A Schur complement for Rydberg atoms with blockade on a hexagon

The bonds ⟨ij⟩ are 1–2, 1–6, 2–3, 3–4, 4–5, 5–6. Each atom is 0 or 1 (excited, at energy δ), and bonded atoms are never both excited. Each allowed flip has amplitude −g. Enclose the lowest eigenvalue E₀ for
  (a) g = 1; δ = −4
  (b) g = 1; δ = −2

Bounds, including intermediate ones, are rounded outwards (lower ones down, upper ones up). Percentages come from the rounded numbers as printed.

(a) No off-diagonal element is positive, so by Perron–Frobenius some ground state is nonnegative and has every symmetry. Up to the site permutations (1 2 3 4 5 6) and (1 3)(4 6), the amplitudes (with their weights) are ψ₁ on 000000 (1), ψ₂ on 100000 (6), ψ₃ on 101000 (6), ψ₄ on 100100 (3), ψ₅ on 101010 (2). The weight w counts the configurations that share an amplitude. H is symmetric for the squared norm Σ wψ², and ⟨H⟩ = Σ wψ(Hψ)/Σ wψ². On the amplitudes, H acts as
  (Hψ)₁ = −6ψ₂
  (Hψ)₂ = −ψ₁ − 4ψ₂ − 2ψ₃ − ψ₄
  (Hψ)₃ = −2ψ₂ − 8ψ₃ − ψ₅
  (Hψ)₄ = −2ψ₂ − 8ψ₄
  (Hψ)₅ = −3ψ₃ − 12ψ₅

Single out ψ₅, which has the lowest diagonal entry. Call its index a, and write Hₐₖ for the coefficient of ψₖ in (Hψ)ₐ. The block Q of the other amplitudes has no positive off-diagonal element. So for any positive vector u, it exceeds the diagonal matrix of the ratios dₖ = (Qu)ₖ/uₖ by a sum of squares. Eliminating those amplitudes then proves H ≥ E, if E is below every dₖ and Σₖ HₐₖHₖₐ/(dₖ − E) ≤ Hₐₐ − E. With u = (1, …, 1) the ratios are −6, −8, −10, −10, and E = −13 passes:
  3/(−10 + 13) ≤ 1.0000 ≤ −12 + 13 = 1.

With u = (1, 1, 3, 1) the ratios are −6, −12, −26/3, −10, and E = −12.74 passes:
  3/(−26/3 + 12.74) ≤ 0.7365 ≤ −12 + 12.74 = 0.74.

For an upper bound, ψ = (1, 2, 7, 1, 29) has Hψ = (−12, −24, −89, −12, −369) and ⟨H⟩ = (−12 − 288 − 3738 − 36 − 21402)/(1 + 24 + 294 + 3 + 1682) = −2123/167 ≤ −12.7125. Second-order perturbation theory, Hₐₐ − Σₖ HₐₖHₖₐ/(Hₖₖ − Hₐₐ), gives −12 − 3/4 = −12.75, provably too low.

Hence −12.74 ≤ E₀ ≤ −12.7125, a gap of 3.9% of the trial energy's depth below the best unsymmetrized configuration (at −12). Numerically (uncertified) E₀ ≈ −12.7139, so the lower bound has 95% of the slack.

(b) Now
  (Hψ)₁ = −6ψ₂
  (Hψ)₂ = −ψ₁ − 2ψ₂ − 2ψ₃ − ψ₄
  (Hψ)₃ = −2ψ₂ − 4ψ₃ − ψ₅
  (Hψ)₄ = −2ψ₂ − 4ψ₄
  (Hψ)₅ = −3ψ₃ − 6ψ₅

Single out ψ₅. With u = (1, …, 1) the ratios are −6, −6, −6, −6, and E = −7.74 passes:
  3/(−6 + 7.74) ≤ 1.7242 ≤ −6 + 7.74 = 1.74.

With u = (3, 3, 5, 2) the ratios are −6, −7, −26/5, −7, and E = −7.38 passes:
  3/(−26/5 + 7.38) ≤ 1.3762 ≤ −6 + 7.38 = 1.38.

For an upper bound, ψ = (4, 5, 10, 3, 22) has Hψ = (−30, −37, −72, −22, −162) and ⟨H⟩ = (−120 − 1110 − 4320 − 198 − 7128)/(16 + 150 + 600 + 27 + 968) = −4292/587 ≤ −7.3117. Second-order perturbation theory gives −6 − 3/2 = −7.5, provably too low.

Hence −7.38 ≤ E₀ ≤ −7.3117, a gap of 5.2% of the trial energy's depth below the best unsymmetrized configuration (at −6). Numerically E₀ ≈ −7.3131, so the lower bound has 98% of the slack.